Moment bounds for a linear bridge between two t₂g² ions

The cluster has eight orbitals and eight electrons, with model parameters in eV:
- ion A: orbitals xz, yz and xy at ε = −6, with xz raised by 0.5; U = 8, J = 1
- ligand L: orbitals x and y at ε = 0; no interaction
- ion B: orbitals xz, yz and xy at ε = −6, with yz raised by 0.5; U = 8, J = 1
Each atom has Σ εᵢnᵢ + U Σ nᵢ↑nᵢ↓, plus Kanamori's (U − 5J/2)nᵢnⱼ − 2J Sᵢ·Sⱼ + J(c†ᵢ↑c†ᵢ↓cⱼ↓cⱼ↑ + h.c.) for each pair of its orbitals. The hopping −t Σσ (c†ᵢσ cⱼσ + h.c.) has t = 0.7 for A(xz)–L(x), A(yz)–L(y), B(xz)–L(x) and B(yz)–L(y).

E(S) is this finite model's lowest energy with total spin S, measured from −14 eV, the rounded minimum without hopping. Do high-degree operators on single atoms or bilinears between atoms give the better lower bound?

Bounds are rounded outwards (lower ones down, upper ones up, after a tiny safety margin that can shift even round values). Gaps and percentages come from the printed numbers, and those marked ≤ are rounded up.

Writing n(s) for n electrons with spin s, the interacting atoms have these lowest energies at and near their fillings:
- A and B: 1(1/2) at −6; 2(0) at −5; 2(1) at −7; 3(1/2) at 0.382; 3(3/2) at −2.5

Without hopping, a lowest state has 2(1) on A, 4(0) on L and 2(1) on B, at −7 − 7. With it, numerical eigenvectors give E(0) ≤ −0.48471, E(1) ≤ −0.48652, E(2) ≤ −0.49017, E(3) ≤ 4.2558 and E(4) ≤ 9.0001. For certified lower bounds we minimize ⟨H⟩ over symmetric moments that make ⟨X†Y⟩ positive semidefinite for X and Y in one list for the whole cluster, in a state annihilated by Σnᵢ − 8, by the total Sᶻ − S and S⁺, and by operators that lead to an impossible sector. The list always has 1, c, c† and the bilinears within each atom.

One route adds the bilinears between atoms, which gives the D, Q and G conditions. The other makes each interacting atom's density matrix positive, and adds the spin-½ parts of its cubic operators c†cc and quintic ones c†c†ccc, with adjoints, in which just one orbital, a hopping one, appears an odd number of times. For example, with A's orbitals numbered in order, the commutator of c₁↑ with that atom's energy is −5.5c₁↑ + 8n₁↓c₁↑ + 5n₂↑c₁↑ + 6n₂↓c₁↑ − S⁻₂c₁↓ + c†₁↓c₂↓c₂↑ + 5n₃↑c₁↑ + 6n₃↓c₁↑ − S⁻₃c₁↓ + c†₁↓c₃↓c₃↑. Spin dressing adds Sᶻc↑ + S⁻c↓, with an ion's spin and another atom's hopping electron.

constraints | moments for each S | seconds | E(0) ≥ | E(1) ≥ | E(2) ≥ | gap/|E(2)|
atomic density matrices | 100, 202, 202 | 0.4 | −0.695 | −0.695 | −0.666 | 36%
those + cubic | 177, 356, 356 | 0.7 | −0.5796 | −0.5610 | −0.4931 | 0.60%
those + cubic + quintic | 880, 1762, 1762 | 17 | −0.5590 | −0.5425 | −0.4913 | 0.23%
DQG | 155, 362, 362 | 1.3 | −0.4937 | −0.4965 | −0.4929 | 0.56%
DQG + atomic density matrices | 184, 422, 422 | 1.6 | −0.4904 | −0.4951 | −0.4923 | 0.43%
both routes | 936, 1926, 1926 | 23 | −0.4864 | −0.4890 | −0.49040 | 0.047%
both + spin dressing | 1095, 2285, 2285 | 36 | −0.48564 | −0.4881 | −0.49038 | 0.043%

For the quintet, which hopping takes down to −0.490 eV, DQG leaves 2.4 times the gap that the atomic route does. The trial states put the triplet 3.65 meV above the quintet, and the table proves at least 2.07 meV. These are some uncertified optimal moments for S = 2, each rounded on its own, where a hop is Σσ (c†c + h.c.).

mean of | first row | with cubic | DQG | last row | trial state, symmetrized
electrons in A(xz) | 0.109 | 0.038 | 0.037 | 0.036 | 0.036
electrons in A(yz) | 0.983 | 1.005 | 1.006 | 1.007 | 1.007
electrons in A(xy) | 0.979 | 1.000 | 1.000 | 1.000 | 1.000
electrons in L(x) | 1.929 | 1.956 | 1.956 | 1.958 | 1.958
spin squared on A | 2.125 | 2.038 | 2.038 | 2.037 | 2.036
hop A(xz)–L(x) | 0.613 | 0.516 | 0.515 | 0.511 | 0.511
hop A(yz)–L(y) | 0.349 | 0.179 | 0.176 | 0.175 | 0.174
spin product of A and B | 0.887 | 0.994 | 1.003 | 1.004 | 1.004

Scaling every hopping changes the comparison as follows.

S | factor | E(S) ≤ | with cubic | gap | DQG | gap
0 | 0.25 | −0.03128 | −0.0356 | 14% | −0.03169 | 1.3%
0 | 0.5 | −0.1242 | −0.1430 | 15% | −0.1261 | 1.5%
0 | 2 | −1.7889 | −2.331 | 30% | −1.8373 | 2.7%
0 | 4 | −5.9781 | −7.837 | 31% | −6.202 | 3.7%
1 | 0.25 | −0.03129 | −0.0345 | 10% | −0.03175 | 1.5%
1 | 0.5 | −0.1244 | −0.1385 | 11% | −0.1264 | 1.6%
1 | 2 | −1.8133 | −2.267 | 25% | −1.8712 | 3.2%
1 | 4 | −6.2508 | −7.793 | 25% | −6.497 | 3.9%
2 | 0.25 | −0.031307 | −0.031314 | ≤0.03% | −0.031383 | 0.24%
2 | 0.5 | −0.12465 | −0.12477 | 0.096% | −0.12504 | 0.31%
2 | 2 | −1.8665 | −1.9184 | 2.8% | −1.8824 | 0.85%
2 | 4 | −6.7269 | −6.965 | 3.5% | −6.7649 | 0.56%